²⁷Al in the d5/2–s1/2 shell model with a surface delta force, spin 5/2

²⁷Al is modelled as five protons and six neutrons outside an inert ¹⁶O core, in the finite basis of the orbits 0d5/2 and 1s1/2 at ε = 0 and 0.9 MeV. They interact only through the surface delta force −4πA δ(Ω₁₂), with all radial integrals set to 1 and A = 0.7 MeV for pairs of isospin 0 and 1 MeV for isospin 1. Bound E, the lowest of the 41 levels with spin I = 5/2.

Bounds are rounded outwards (lower ones down, upper ones up). Gaps come from the printed numbers.

Diagonal elements of the interaction V, in MeV:
d5/2–d5/2, J = 0…5: −3.00, −1.14, −0.69, −0.64, −0.29, −1.00
d5/2–s1/2, J = 2, 3: −0.56, −1.40 (T = 0) and −1.20, 0 (T = 1)
s1/2–s1/2, J = 0, 1: −1.00, −0.70
Between J = 0 pairs in d5/2, s1/2, V ≈ [−3.00, −1.73; −1.73, −1.00].

Average over all determinants of protons (d5/2)⁵, neutrons (d5/2)⁶. Pair counts times means of the unrounded V, isospin 0 then 1, are 17.5·(−0.900) + 37.5·(−0.600) for d5/2–d5/2. With Σε = 0, this centroid, taken without regard to spin, is −38.25.

H is the sum over 55 pairs of V + (ε₁ + ε₂)/10, whose lowest eigenvalues, with their (J, T), are at least −3.957 (0, 1), −1.964 (3, 0), −1.830 (2, 1) and −1.715 (1, 0). So E ≥ 55·(−3.957) ≥ −217.64. By Sasaki's bound one pair state holds at most (11 − 1)/2 = 5 pairs, so filling the multiplets gives E ≥ 15·(−3.957) + 35·(−1.964) + 5·(−1.830) ≥ −137.25.

Minimizing ⟨H⟩ over two-body density matrices that obey necessary conditions gives a lower bound. Coupled to good angular momentum, the matrix has 16 entries, with ⟨I²⟩ = 35/4 (which fixes the spin only on average) and ⟨T²⟩ ≥ 3/4. D, Q and G require ⟨O†O⟩ ≥ 0 for O = aa, a†a† and a†a, and T1 and T2 require ⟨O†O + OO†⟩ ≥ 0 for a†a†a† and a†a†a, in blocks labelled by the rank and isospin of O. Where a row's optimum clearly violates a block not yet imposed, one is named.
conditions | blocks, largest size | E ≥ | gap | violated eigenvalue | time
D | 8, 2 | −139.05 | 1716% | G(1, 0): −11 | 10 ms
DQ | 16, 2 | −56.72 | 233% | G(1, 0): −1.2 | 10 ms
DG | 20, 3 | −49.51 | 103% | Q(3, 0): −0.16 | 20 ms
DQG | 28, 3 | −47.57 | 68% | T2(3/2, 1/2): −0.21 | 20 ms
+T1 | 40, 6 | −47.57 | 68% | T2(3/2, 1/2): −0.21 | 40 ms
+T2 | 55, 18 | −45.48 | 30% | – | 80 ms
From above, diagonalization (150 states, 40 ms) gives −43.80. So −45.48 ≤ E ≤ −43.80 MeV, with the lower bound from the +T2 row, whose own certificate isn't printed. Gaps to that upper bound are shares of 5.55 MeV, the trial state's gain below the centroid.

In the trial state, the DQG certificate's squares make up its gap of 3.77 MeV (G 62%, Q 38%). Of its 12 G blocks, these matter most. Listed, from unrounded values, are the lowest eigenvalue at the DQ optimum, the MeV lost if the block is dropped, its squares' value in the trial state, and the main transitions in its leading square.
block | eigenvalue | loss | value | transitions
(3, 0) | −0.62 | 1.2 | 1.22 | 53% s1/2→d5/2, 38% d5/2→s1/2, 9% d5/2→d5/2
(1, 0) | −1.22 | 0.66 | 0.28 | 56% s1/2→s1/2, 44% d5/2→d5/2
(1, 1) | −0.31 | 0.079 | 0.52 | 52% d5/2→d5/2, 48% s1/2→s1/2
(3, 1) | 0.02 | 0.018 | 0.31 | 57% d5/2→d5/2, 26% s1/2→d5/2, 17% d5/2→s1/2

The orbits' occupations (uncertified), and the number of pairs in the fullest J = 0 isotriplet:
optimum | d5/2 | s1/2 | pairs
DQ | 8.62 | 2.38 | 7.60
DQG | 8.48 | 2.52 | 3.08
+T1 | 8.48 | 2.52 | 3.08
+T2 | 9.10 | 1.90 | 2.93
diagonalization | 8.91 | 2.09 | 2.55

The lowest level of each of these spins, with the same H, has these two lower bounds and upper bound:
I | DQG | +T2 | E ≤
1/2 | −48.31 | −46.35 | −43.29
3/2 | −48.05 | −46.05 | −43.86
5/2 | −47.57 | −45.48 | −43.80
7/2 | −46.80 | −44.63 | −42.44
9/2 | −45.73 | −43.49 | −41.30
11/2 | −44.34 | −41.98 | −39.23
13/2 | −42.32 | −39.86 | −37.98
These figures can't order I = 1/2, 5/2 or 7/2 against I = 3/2. Above the I = 3/2 level, I = 9/2 lies at 0.37 to 4.75, I = 11/2 lies at 1.88 to 6.82 and I = 13/2 lies at 4.00 to 8.07 MeV.